Partition function of an Ising antiferromagnet on a 2×5 grid with both diagonals

Spins σ = ±1 on sites a to j have H = −ΣJσσ′ over 21 bonds.
J = −1: ab, af, ag, bc, bf, bg, bh, cd, cg, ch, ci, de, dh, di, dj, ei, ej, fg, gh, hi, ij
Bound ln Z at kT = 2.

Bounds are rounded outwards (lower ones down, upper ones up), and the gaps between them come from the printed numbers.

As a trial state, keep only the tree ag, bf, bh, cd, cg, dj, ei, gh, hi. Correlations multiply along it, with t = tanh(1/2) = 0.4621, so the other bonds' J⟨σσ⟩ are: ab via gh, t³; af via ghb, −t⁴; bc via hg, t³; bg via h, −t²; ch via g, −t²; ci via gh, t³; de via cghi, t⁵; dh via cg, t³; di via cgh, −t⁴; ej via ihgcd, −t⁶; fg via bh, t³; ij via hgcd, t⁵. Gibbs–Bogoliubov adds (−2t² + 5t³ − 2t⁴ + 2t⁵ − t⁶)/T to 10 ln 2 + 9 ln cosh(1/2), so ln Z ≥ 8.016. Retuning the tree's correlations gives 8.034, with cg moving most, to −0.57.

If a random tree contains each bond with probability ρ, then H is the mean of tree models with couplings J/ρ, and convexity bounds ln Z from above. With the three trees
ab, ag, cd, cg, ch, dj, ei, fg, hi
af, bc, bf, bh, de, dh, di, dj, fg
ag, bf, bg, ci, de, ej, gh, hi, ij
equally likely, ln Z ≤ 10 ln 2 + 5 ln cosh(3/2) + 4 ln cosh(3/4) ≤ 12.242. Over all 27,648 spanning trees, ρ is the effective resistance: 1/3 on bg, ch, di; 5/12 on bc, bh, cd, cg, ci, dh, gh, hi; 11/24 on ab, ag, bf, de, dj, ei, fg, ij; 1/2 on af, ej. That gives 12.051.

Any n sites can hold Σρ ≤ n − 1, and within that limit the best ρ evens out |J|/ρ. The densest part is the whole graph, with Σ|J| = 21 for nine tree bonds. So ln Z ≤ 10 ln 2 + 9 ln cosh(7/6) ≤ 12.027, whatever the signs.

Splitting Z by the relative signs of some spins merges them into one, which feels the sum of their fields. Each line bounds one branch's ln Z with its own best ρ, after any constant ΣJσσ′/T among the merged spins.
c = h: field −2b − 2d − 2g − 2i; −1/2 + 9 ln 2 + 8 ln cosh(5/4) ≤ 10.8243
c = −h: field 0; 1/2 + 9 ln 2 + 6 ln cosh(1) ≤ 9.3411
c = h = b: field −a − 2d − f − 3g − 2i; −3/2 + 8 ln 2 + ln cosh(3/2) + 6 ln cosh(5/4) ≤ 8.716
c = h = −b: field a − 2d + f − g − 2i; 1/2 + 8 ln 2 + 4 ln cosh(5/4) + 3 ln cosh(1) ≤ 9.890
c = −h = b: field −a − f − g; 1/2 + 8 ln 2 + 6 ln cosh(1) ≤ 8.648
c = −h = −b: field a + f + g; 1/2 + 8 ln 2 + 6 ln cosh(1) ≤ 8.648
c = h = b = a: field −2d − 2f − 4g − 2i; −2 + 7 ln 2 + ln cosh(2) + ln cosh(3/2) + 4 ln cosh(5/4) ≤ 7.576
c = h = b = −a: field −2d − 2g − 2i; −1 + 7 ln 2 + 4 ln cosh(5/4) + ln cosh(1) + ln cosh(1/2) ≤ 6.949
c = h = −b = a: field −2d − 2g − 2i; 1 + 7 ln 2 + 4 ln cosh(5/4) + ln cosh(1) + ln cosh(1/2) ≤ 8.949
c = h = −b = −a: field −2d + 2f − 2i; 7 ln 2 + 4 ln cosh(5/4) + ln cosh(1) + ln cosh(1/2) ≤ 7.949
c = −h = b = a: field −2f − 2g; 7 ln 2 + 2 ln cosh(5/4) + 3 ln cosh(1) ≤ 7.425
c = −h = b = −a: field 0; 1 + 7 ln 2 + 3 ln cosh(1) + ln cosh(1/2) ≤ 7.274
c = −h = −b = a: field 0; 1 + 7 ln 2 + 3 ln cosh(1) + ln cosh(1/2) ≤ 7.274
c = −h = −b = −a: field 2f + 2g; 7 ln 2 + 2 ln cosh(5/4) + 3 ln cosh(1) ≤ 7.425
The table sums Z over these branches and those of further splits, giving each its own retuned tree for the lower bound. The spins are picked greedily for the upper bound, in an untimed search. Gaps are relative to ln Z − 10 ln 2, which by enumeration is 1.604.
spins merged | ln Z ≥ | ln Z ≤ | gap | time
ch | 8.266 | 11.029 | 172% | 0.08 s
chb | 8.290 | 10.525 | 139% | 0.1 s
chba | 8.393 | 9.892 | 93% | 0.2 s
chbad | 8.417 | 9.488 | 67% | 0.4 s
chbade | 8.521 | 8.862 | 21% | 0.4 s
chbadef | 8.528 | 8.694 | 10% | 0.5 s

Of 16 rings of 3 bonds, all are frustrated; of 24 rings of 4 bonds, none is frustrated. Enumeration gives the levels −11 (×2), −9 (×8), −7 (×24), −5 (×120), … and ln Z = 8.535. Bethe's choice ρ = 1 gives 9.454, which the bounds already show to be too high. At other temperatures, without branching, ln Z is bounded as follows.
T | tree ≥ | exact | reweighted ≤
8 | 6.99 | 7.07 | 7.31
4 | 7.19 | 7.41 | 8.39
1 | 12.19 | 12.37 | 21.78
1/2 | 22.76 | 22.77 | 42.70